A ground-state mean from energy bounds: a compass model in a field on a triangle

Each site has a spin ½ with Pauli matrices X, Y, Z, and a string is a product of these. Enclose ⟨O⟩ in any ground state, for
  (a) H = −X₁X₂ − Z₁Z₃ − Y₂Y₃ − X₁ − X₂ − X₃
    O = Y₂Y₃
  (b) H = −2Y₁Y₂ + X₁X₃ + Z₂Z₃ − Y₁ − Y₂ − Y₃
    O = −X₁X₃
  (c) H = −2Y₁Y₂ − 2Z₁Z₃ − 2X₂X₃ − X₁ − X₂ − X₃ − Z₁ − Z₂ − Z₃
    O = Z₃

Bounds are rounded outwards (lower ones down, upper ones up). Percentages come from the rounded numbers as printed.

(a) For an upper bound, take the state (unnormalized, with Z = 1 on ↑):
  3|↑↑↑⟩ + 3|↑↑↓⟩ + 4|↑↓↑⟩ + 2|↑↓↓⟩ + 2|↓↑↑⟩ + 4|↓↑↓⟩ + 3|↓↓↑⟩ + 3|↓↓↓⟩ on sites 1, 2 and 3, with ⟨X₁⟩ = ⟨X₂⟩ = 18/19, ⟨X₃⟩ = ⟨X₁X₂⟩ = 17/19, ⟨Z₁Z₃⟩ = ⟨Y₂Y₃⟩ = 6/19
This gives ⟨H⟩ = −17/19 − 6/19 − 6/19 − 18/19 − 18/19 − 17/19 = −82/19 ≤ −4.3157.

If K = H + λO has ⟨K⟩ ≥ L in every state, then in a ground state λ⟨O⟩ is at least L minus the trial energy.

For λ = 1/2, K = −X₁X₂ − Z₁Z₃ − (1/2)Y₂Y₃ − X₁ − X₂ − X₃. On any set of mutually anticommuting strings P, Σ⟨P⟩² ≤ 1, because the operator Σ⟨P⟩P has the mean Σ⟨P⟩² and squares to that same number. These inequalities can be added with weights. The weighted sets
  1 × {Z₁Z₃, X₁}
  1 × {X₁X₂, Z₁Z₃, Y₂Y₃}
  1 × {Z₁Z₃, Y₂Y₃, X₃}
  1 × {Y₂Y₃, X₂}
add up to ⟨X₁X₂⟩² + 3⟨Z₁Z₃⟩² + 3⟨Y₂Y₃⟩² + ⟨X₁⟩² + ⟨X₂⟩² + ⟨X₃⟩² ≤ 4. By Cauchy–Schwarz, with each squared coupling divided by its coefficient in that sum,
  ⟨K⟩² ≤ 4·(1 + 1/3 + (1/4)/3 + 1 + 1 + 1) = 53/3,
so ⟨O⟩ ≥ (−√(53/3) + 82/19)/(1/2) ≥ 0.225.

For λ = −1/2, K = −X₁X₂ − Z₁Z₃ − (3/2)Y₂Y₃ − X₁ − X₂ − X₃. The weighted sets
  1 × {Z₁Z₃, X₁}
  1 × {X₁X₂, Z₁Z₃, Y₂Y₃}
  1 × {Z₁Z₃, Y₂Y₃, X₃}
  1 × {Y₂Y₃, X₂}
add up to ⟨X₁X₂⟩² + 3⟨Z₁Z₃⟩² + 3⟨Y₂Y₃⟩² + ⟨X₁⟩² + ⟨X₂⟩² + ⟨X₃⟩² ≤ 4. By Cauchy–Schwarz,
  ⟨K⟩² ≤ 4·(1 + 1/3 + (9/4)/3 + 1 + 1 + 1) = 61/3,
so ⟨O⟩ ≤ (√(61/3) − 82/19)/(1/2) ≤ 0.387.

Hence 0.225 ≤ ⟨O⟩ ≤ 0.387, which is 8.1% of [−1, 1]. Numerically (uncertified) ⟨O⟩ ≈ 0.302.

(b) For an upper bound, take the state:
  −4i|↑↑↑⟩ + 4|↑↑↓⟩ + 5|↑↓↑⟩ + 3i|↑↓↓⟩ + 3|↓↑↑⟩ + 5i|↓↑↓⟩ + 4i|↓↓↑⟩ − 4|↓↓↓⟩ on sites 1, 2 and 3, with ⟨Y₁⟩ = ⟨Y₂⟩ = 32/33, ⟨Y₃⟩ = ⟨Y₁Y₂⟩ = 31/33, ⟨X₁X₃⟩ = ⟨Z₂Z₃⟩ = −8/33
This gives ⟨H⟩ = −2·(31/33) − 8/33 − 8/33 − 32/33 − 32/33 − 31/33 = −173/33 ≤ −5.2424.

For λ = 1/2, K = −2Y₁Y₂ + (1/2)X₁X₃ + Z₂Z₃ − Y₁ − Y₂ − Y₃. The weighted sets
  1 × {X₁X₃, Y₁}
  2 × {Y₁Y₂, X₁X₃, Z₂Z₃}
  1 × {Z₂Z₃, Y₂}
  1 × {X₁X₃, Z₂Z₃, Y₃}
add up to 2⟨Y₁Y₂⟩² + 4⟨X₁X₃⟩² + 4⟨Z₂Z₃⟩² + ⟨Y₁⟩² + ⟨Y₂⟩² + ⟨Y₃⟩² ≤ 5. By Cauchy–Schwarz,
  ⟨K⟩² ≤ 5·(4/2 + (1/4)/4 + 1/4 + 1 + 1 + 1) = 425/16,
so ⟨O⟩ ≥ (−√(425/16) + 5.2424)/(1/2) ≥ 0.177.

For λ = −1/2, K = −2Y₁Y₂ + (3/2)X₁X₃ + Z₂Z₃ − Y₁ − Y₂ − Y₃. The weighted sets
  1 × {X₁X₃, Y₁}
  2 × {Y₁Y₂, X₁X₃, Z₂Z₃}
  1 × {Z₂Z₃, Y₂}
  1 × {X₁X₃, Z₂Z₃, Y₃}
add up to 2⟨Y₁Y₂⟩² + 4⟨X₁X₃⟩² + 4⟨Z₂Z₃⟩² + ⟨Y₁⟩² + ⟨Y₂⟩² + ⟨Y₃⟩² ≤ 5. By Cauchy–Schwarz,
  ⟨K⟩² ≤ 5·(4/2 + (9/4)/4 + 1/4 + 1 + 1 + 1) = 465/16,
so ⟨O⟩ ≤ (√(465/16) − 5.2424)/(1/2) ≤ 0.298.

Hence 0.177 ≤ ⟨O⟩ ≤ 0.298, which is 6.1% of [−1, 1]. Numerically ⟨O⟩ ≈ 0.236.

(c) For an upper bound, take the state:
  6|↑↑↑⟩ + 2|↑↑↓⟩ + 4|↑↓↑⟩ + 2|↑↓↓⟩ + 2|↓↑↑⟩ + |↓↑↓⟩ on sites 1, 2 and 3, with ⟨X₁⟩ = 28/65, ⟨Z₁⟩ = 11/13, ⟨X₂⟩ = 56/65, ⟨Z₂⟩ = 5/13, ⟨X₃⟩ = 44/65, ⟨Z₃⟩ = 47/65, ⟨Y₁Y₂⟩ = 4/13, ⟨Z₁Z₃⟩ = 41/65, ⟨X₂X₃⟩ = 8/13
This gives ⟨H⟩ = −2·(4/13) − 2·(41/65) − 2·(8/13) − 28/65 − 56/65 − 44/65 − 11/13 − 5/13 − 47/65 = −457/65 ≤ −7.0307.

For λ = 1, K = −2Y₁Y₂ − 2Z₁Z₃ − 2X₂X₃ − X₁ − X₂ − X₃ − Z₁ − Z₂. The weighted sets
  5 × {Y₁Y₂, X₁, Z₁}
  5 × {Y₁Y₂, X₂, Z₂}
  1 × {Y₁Y₂, X₂X₃, Z₂}
  8 × {Y₁Y₂, Z₁Z₃, X₂X₃}
  4 × {Z₁Z₃, X₃}
add up to 19⟨Y₁Y₂⟩² + 12⟨Z₁Z₃⟩² + 9⟨X₂X₃⟩² + 5⟨X₁⟩² + 5⟨X₂⟩² + 4⟨X₃⟩² + 5⟨Z₁⟩² + 6⟨Z₂⟩² ≤ 23. By Cauchy–Schwarz,
  ⟨K⟩² ≤ 23·(4/19 + 4/12 + 4/9 + 1/5 + 1/5 + 1/4 + 1/5 + 1/6) = 157711/3420,
so ⟨O⟩ ≥ (−√(157711/3420) + 7.0307) ≥ 0.239.

For λ = −4, K = −2Y₁Y₂ − 2Z₁Z₃ − 2X₂X₃ − X₁ − X₂ − X₃ − Z₁ − Z₂ − 5Z₃. The weighted sets
  3 × {Y₁Y₂, X₁, Z₁}
  4 × {Y₁Y₂, X₂, Z₂}
  6 × {X₃, Z₃}
  8 × {X₂X₃, Z₃}
  3 × {Y₁Y₂, Z₁Z₃, X₁}
  3 × {Y₁Y₂, Z₁Z₃, X₂X₃}
add up to 13⟨Y₁Y₂⟩² + 6⟨Z₁Z₃⟩² + 11⟨X₂X₃⟩² + 6⟨X₁⟩² + 4⟨X₂⟩² + 6⟨X₃⟩² + 3⟨Z₁⟩² + 4⟨Z₂⟩² + 14⟨Z₃⟩² ≤ 27. By Cauchy–Schwarz,
  ⟨K⟩² ≤ 27·(4/13 + 4/6 + 4/11 + 1/6 + 1/4 + 1/6 + 1/3 + 1/4 + 25/14) = 115956/1001,
so ⟨O⟩ ≤ (√(115956/1001) − 7.0307)/4 ≤ 0.934.

Hence 0.239 ≤ ⟨O⟩ ≤ 0.934, which is 35% of [−1, 1]. Numerically ⟨O⟩ ≈ 0.690.